A particle in a polyiamond of 29 triangles

·· ·· ·· ▼A ▲B ▼C ▲D ·· ··
▼E ▲F ▼G ▲H ▼I ▲J ▼K ▲L ▼M
▲N ▼O ▲P ▼Q ▲R ▼S ▲T ▼U ··
▼V ▲W ▼X ▲Y ▼Z ·· ▼a ▲b ··
·· ·· ·· ▼c ·· ·· ·· ·· ··

These equilateral triangles of side 1 are joined along their common edges. Bound the lowest eigenvalue λ₁ of the continuum −∇² with hard walls. How much must be known about the higher levels?

Bounds are rounded outwards (lower ones down, upper ones up), and the tabulated levels μ are rounded down and Ritz values up. Gaps come from the printed bounds.

The area is 29√3/4, so Faber–Krahn gives λ₁ ≥ 1.446. Along the three lattice directions, chord lengths ℓ are at most (5, 4, 4) in I and J; (4, 4, 4) in P and S; (5, 4, 3) in F, H and K. Each chord costs at least π²/ℓ², |∇ψ|² is 2/3 of the three squared derivatives' sum, and no triangle, listed or not, has a smaller Σ1/ℓ² than the first, so λ₁ ≥ (2π²/3)(1/25 + 1/16 + 1/16) ≥ 1.085.

Crouzeix–Raviart functions are linear on each triangle and match only at edge midpoints. Their lowest level μ obeys μu = 16u − 4s, where s sums u over the other edges of an edge's two triangles. By Collatz–Wielandt, the largest s/u for any positive u on the 34 inner edges bounds μ from below:

edge | u | s | s/u ≤
AB | 28 | 32 + 65 = 97 | 3.465
BC | 32 | 28 + 65 + 20 = 113 | 3.532
BI | 65 | 28 + 32 + 85 + 87 = 232 | 3.570
CD | 20 | 32 + 39 = 71 | 3.550
DK | 39 | 20 + 73 + 46 = 139 | 3.565
EF | 23 | 36 + 45 = 81 | 3.522
FG | 36 | 23 + 45 + 60 = 128 | 3.556
FO | 45 | 23 + 36 + 35 + 66 = 160 | 3.556
GH | 60 | 36 + 85 + 91 = 212 | 3.534
HI | 85 | 65 + 60 + 91 + 87 = 303 | 3.565
HQ | 91 | 60 + 85 + 88 + 91 = 324 | 3.561
IJ | 87 | 65 + 85 + 73 + 88 = 311 | 3.575
JK | 73 | 39 + 87 + 88 + 46 = 260 | 3.562
JS | 88 | 87 + 73 + 86 + 68 = 314 | 3.569
KL | 46 | 39 + 73 + 22 + 30 = 164 | 3.566
LM | 22 | 46 + 30 = 76 | 3.455
LU | 30 | 46 + 22 + 37 = 105 | 3.500
NO | 35 | 45 + 14 + 66 = 125 | 3.572
NV | 14 | 35 + 14 = 49 | 3.500
OP | 66 | 45 + 35 + 88 + 66 = 234 | 3.546
PQ | 88 | 91 + 66 + 66 + 91 = 314 | 3.569
PX | 66 | 66 + 88 + 35 + 45 = 234 | 3.546
QR | 91 | 91 + 88 + 86 + 60 = 325 | 3.572
RS | 86 | 88 + 91 + 60 + 68 = 307 | 3.570
RZ | 60 | 91 + 86 + 36 = 213 | 3.550
ST | 68 | 88 + 86 + 37 + 32 = 243 | 3.574
TU | 37 | 30 + 68 + 32 = 130 | 3.514
Ta | 32 | 68 + 37 + 9 = 114 | 3.563
VW | 14 | 14 + 35 = 49 | 3.500
WX | 35 | 66 + 14 + 45 = 125 | 3.572
XY | 45 | 66 + 35 + 36 + 23 = 160 | 3.556
YZ | 36 | 60 + 45 + 23 = 128 | 3.556
Yc | 23 | 45 + 36 = 81 | 3.522
ab | 9 | 32 | 3.556

So μ ≥ 16 − 4×311/87 = 148/87, from IJ. Liu's bound 1/λ₁ ≤ 1/μ + (0.1893h)² allows for what such functions miss on triangles of side h. With h = 1 it gives λ₁ ≥ 1.603. From above, take a continuous piecewise linear ψ with these values on the lattice with h = 1/2, where dots lie on the wall:

             ·   ·   ·   ·   ·
               ·   3   5   4   ·
 ·   ·   ·   ·   ·   9  10   7   ·   ·   ·
   ·   3   7  10  14  15  12   7   2   ·
     ·   9  15  18  18  15  10   5   ·
   ·   7  14  18  18  14   9   5   ·
 ·   4  10  14  15  10   ·   3   ·
   ·   4   7   9   7   ·   ·   1   ·
     ·   ·   ·   3   ·       ·   ·   ·
               ·   ·
                 ·

With Σψ² = 4406 and Σψψ′ = 11399 over neighbouring pairs, λ₁ ≤ 32(13218 − 11399)/(13218 + 11399) ≤ 2.365. On finer meshes, the same two methods give:

h | edges | μ | lower | upper | gap/upper | time
1/2 | 155 | 1.9816 | 1.947 | 2.357 | 17% | 20 ms
1/4 | 658 | 2.073 | 2.063 | 2.214 | 6.8% | 30 ms
1/8 | 2708 | 2.110 | 2.107 | 2.166 | 2.7% | 70 ms
1/16 | 10984 | 2.125 | 2.124 | 2.148 | 1.1% | 0.9 s (also bounding λ₂ to λ₅)

The finest mesh also proves λ₂ ≥ ρ = 3.63. For a normalized trial state u of energy Λ < ρ and a field σ with div σ = −Λu, let η² = ∫|σ − ∇u|². Lehmann–Goerisch gives 1/λ₁ ≤ 1/Λ + ρη²/(Λ²(ρ − Λ)).

degree | triangles | η² | lower | upper Λ | gap/upper | time
2 | 116 | 0.0424 | 2.06 | 2.17 | 5.1% | 20 ms
4 | 116 | 0.011 | 2.116 | 2.143 | 1.3% | 30 ms
2 | 236, graded | 0.0059 | 2.127 | 2.142 | 0.70% | 30 ms
4 | 356, graded | 5.1×10⁻⁵ | 2.13609 | 2.13622 | 0.0061% | 80 ms

Keep degree 4 without grading, whose lowest Ritz values are 2.143, 3.653, 6.470 and 6.763. With n states, ρ must bound level n + 1 and exceed the n-th of these.

n | source of ρ | ρ | λ₁ ≥ | gap/2.143
1 | two equal discs (Krahn–Szegő) | 2.89 | 2.101 | 2.0%
1 | h = 1/2 | 3.38 | 2.113 | 1.4%
1 | h = 1/4 | 3.56 | 2.116 | 1.3%
1 | h = 1/16 | 3.63 | 2.116 | 1.3%
2 | h = 1/16 | 6.41 | 2.126 | 0.79%
4 | h = 1/16 | 7.51 | 2.127 | 0.75%